Ising model on the stuffed kagome lattice, with J₁, J₁′ and J₃

The infinite stuffed kagome lattice consists of the integer points (x, y), of type A where x and y are both even and B elsewhere, with metric R² = x² + xy + y². Each site has a spin σ = ±1, and H = Σ J σᵢσⱼ, counting each pair once, with couplings labelled by symmetry class.

class | R² | example | pairs per site
1 | 1 | (0,0) to (1,0), A–B | 3/2
1′ | 1 | (1,0) to (0,1), B–B | 3/2
3 | 4 | (0,1) to (2,1), B–B, ends share no class-1 neighbours | 3/2

Bound the ground-state energy per site, E₀, for (J₁, J₁′, J₃) = (−10, 9, 1), (6, 6, 1), (−3, 2, 1), (1, 1, 1) and (−1, 1, −1).

With spatial averages C = ⟨σᵢσⱼ⟩, the energy per site is E = (3/2)J₁C₁ + (3/2)J₁′C₁′ + (3/2)J₃C₃. An inequality that holds in every state of a small cluster can be averaged over all the cluster's symmetry images. That makes it a linear constraint on these moments in any configuration, periodic or not. Below, a, b, c, … are the values on a cluster's sites, in order, and brackets give the classes of their pairs. Each step adds a constraint that the last optimum violates, and minimizes E again. The steps were picked from a wider search, with the final certificate known.

For (−10, 9, 1), E = −15C₁ + (27/2)C₁′ + (3/2)C₃. Term by term, E ≥ −30 at the moments (C₁, C₁′, C₃) = (1, −1, −1).
On the equilateral triangle a (0,0), b (1,0), c (0,1) [ab, ac in class 1; bc in 1′], ⟨(b+c−a)²⟩ = 3 − 4C₁ + 2C₁′ ≥ 1, as the sum is odd, so L₁ = 1 − 2C₁ + C₁′ ≥ 0. It was −2 at the last optimum; now linear programming gives E ≥ −15 at (0, −1, −1).
On the equilateral triangle a (1,0), b (0,1), c (1,1) [all pairs in class 1′], (a+b+c)² ≥ 1 gives L₂ = 1 + 3C₁′ ≥ 0. It was −2; now E ≥ −11 at (1/3, −1/3, −1).
On (0,1), (1,1), (2,1) [ab, bc in 1′; ac in 3], (a+b+c)² ≥ 1 gives L₃ = 1 + 2C₁′ + C₃ ≥ 0. It was −2/3; now E ≥ −10 at (1/3, −1/3, −1/3).
The certificate is E + 10 = (15/2)L₁ + L₂ + (3/2)L₃, in which no term is negative. From above, a search of periodic cells suggests σ = −1 only at (0,0), (1,0), (1,1), (0,3), with periods (2,0), (−2,4) (8-site cell). Per cell 4 of 12, 8 of 12 and 8 of 12 pairs are antiparallel, which matches the optimum, so E₀ = −10.
Relative to the ordering energy (a uniformly random configuration’s energy minus this one’s), 10, the gap went 200%, 50%, 10%, 0, and dropping one constraint reopens it to 100% (L₁), 20% (L₂) or 10% (L₃). For general couplings the multipliers are −3J₁/4 on L₁, (J₁ + 2J₁′ − 4J₃)/4 on L₂ and 3J₃/2 on L₃. Varying J₁′ alone, the proof holds for J₁′ ≥ 7. Below 7 the structure is beaten by σ = +1 only at (0,0), (1,0), (3,0), (0,1), (3,1), (0,3), (1,3), with periods (4,0), (0,4) (16-site 2×2 cell), with moments (1/2, 0, −1).

For (6, 6, 1), E = 9C₁ + 9C₁′ + (3/2)C₃. With L₁ to L₃, E ≥ −25/2 at (−1, −1/3, −1/3).
On the sites of L₁, (a+b+c)² ≥ 1 gives L₄ = 1 + 2C₁ + C₁′ ≥ 0. It was −4/3; now E ≥ −13/2 at (−1/3, −1/3, −1/3).
The certificate is E + 13/2 = (1/2)L₂ + (3/2)L₃ + (9/2)L₄. Take σ = −1 only where 2x + y ≡ 0, 1 mod 4 (8-site cell). Per cell 8 of 12, 8 of 12 and 8 of 12 pairs are antiparallel, which matches the optimum, so E₀ = −13/2.
Relative to the ordering energy, 13/2, the gap went 92%, 0, and dropping one constraint reopens it to 15% (L₂), 15% (L₃) or 92% (L₄). As C₃ = −1/3 − (2/3)L₂ + L₃, any configuration within ε of E₀ has −1/3 − (4/3)ε ≤ C₃ ≤ −1/3 + (2/3)ε.

For (−3, 2, 1), E = −(9/2)C₁ + 3C₁′ + (3/2)C₃. With L₁ to L₄, E ≥ −15/4 at (1/2, 0, −1).
The certificate is E + 15/4 = (9/4)L₁ + (3/8)L₃ + (9/8)(1 + C₃). Take σ = +1 only at (0,0), (1,0), (3,0), (0,1), (3,1), (0,3), (1,3), with periods (4,0), (0,4) (16-site 2×2 cell). Per cell 6 of 24, 12 of 24 and 24 of 24 pairs are antiparallel, which matches the optimum, so E₀ = −15/4.
Relative to the ordering energy, 15/4, dropping one constraint reopens the gap to 60% (L₁) or 6.7% (L₃). For general couplings the multipliers are −3J₁/4 on L₁, (3J₁ + 6J₁′)/8 on L₃ and (12J₃ − 3J₁ − 6J₁′)/8 on (1 + C₃). Varying J₁′ alone, the proof holds for 3/2 ≤ J₁′ ≤ 7/2. Above 7/2 the structure is beaten by σ = −1 only at (0,0), (1,0), (1,1), (0,3), with periods (2,0), (−2,4) (8-site cell), with moments (1/3, −1/3, −1/3).

For (1, 1, 1), E = (3/2)C₁ + (3/2)C₁′ + (3/2)C₃. With L₁ to L₄, E ≥ −9/4 at (−1/2, 0, −1).
The certificate is E + 9/4 = (3/8)L₃ + (3/4)L₄ + (9/8)(1 + C₃). Take σ = +1 only at (0,0), (1,1), (2,1), (1,2), (3,2), (2,3), (3,3), with periods (4,0), (0,4) (16-site 2×2 cell). Per cell 18 of 24, 12 of 24 and 24 of 24 pairs are antiparallel, which matches the optimum, so E₀ = −9/4.
Relative to the ordering energy, 9/4, dropping one constraint reopens the gap to 11% (L₃) or 33% (L₄). The simpler choice of σ = −1 only where 2x + y ≡ 0, 1 mod 4 (8-site cell) has moments (−1/3, −1/3, −1/3), so the certificate's nonzero term is 1 + C₃ = 2/3, and it lies (9/8)·(2/3) = 3/4 above the lower bound.

For (−1, 1, −1), E = −(3/2)C₁ + (3/2)C₁′ − (3/2)C₃. With L₁ to L₄, E ≥ −5/2 at (1/3, −1/3, 1).
The certificate is E + 5/2 = (3/4)L₁ + (1/4)L₂ + (3/2)(1 − C₃). Take σ = −1 only at (0,1), with periods (2,0), (0,2) (4-site cell). Per cell 2 of 6, 4 of 6 and 0 of 6 pairs are antiparallel, which matches the optimum, so E₀ = −5/2.
Relative to the ordering energy, 5/2, dropping one constraint reopens the gap to 40% (L₁) or 20% (L₂). For general couplings the multipliers are −3J₁/4 on L₁, (J₁ + 2J₁′)/4 on L₂ and −3J₃/2 on (1 − C₃). Varying J₃ alone, the proof holds for J₃ ≤ 0. Above 0 the structure is beaten by σ = −1 only at (0,0), (1,0), (1,1), (0,3), with periods (2,0), (−2,4) (8-site cell), with moments (1/3, −1/3, −1/3).

The searches whose results were kept took under 0.01 s, with candidate clusters and inequalities already listed.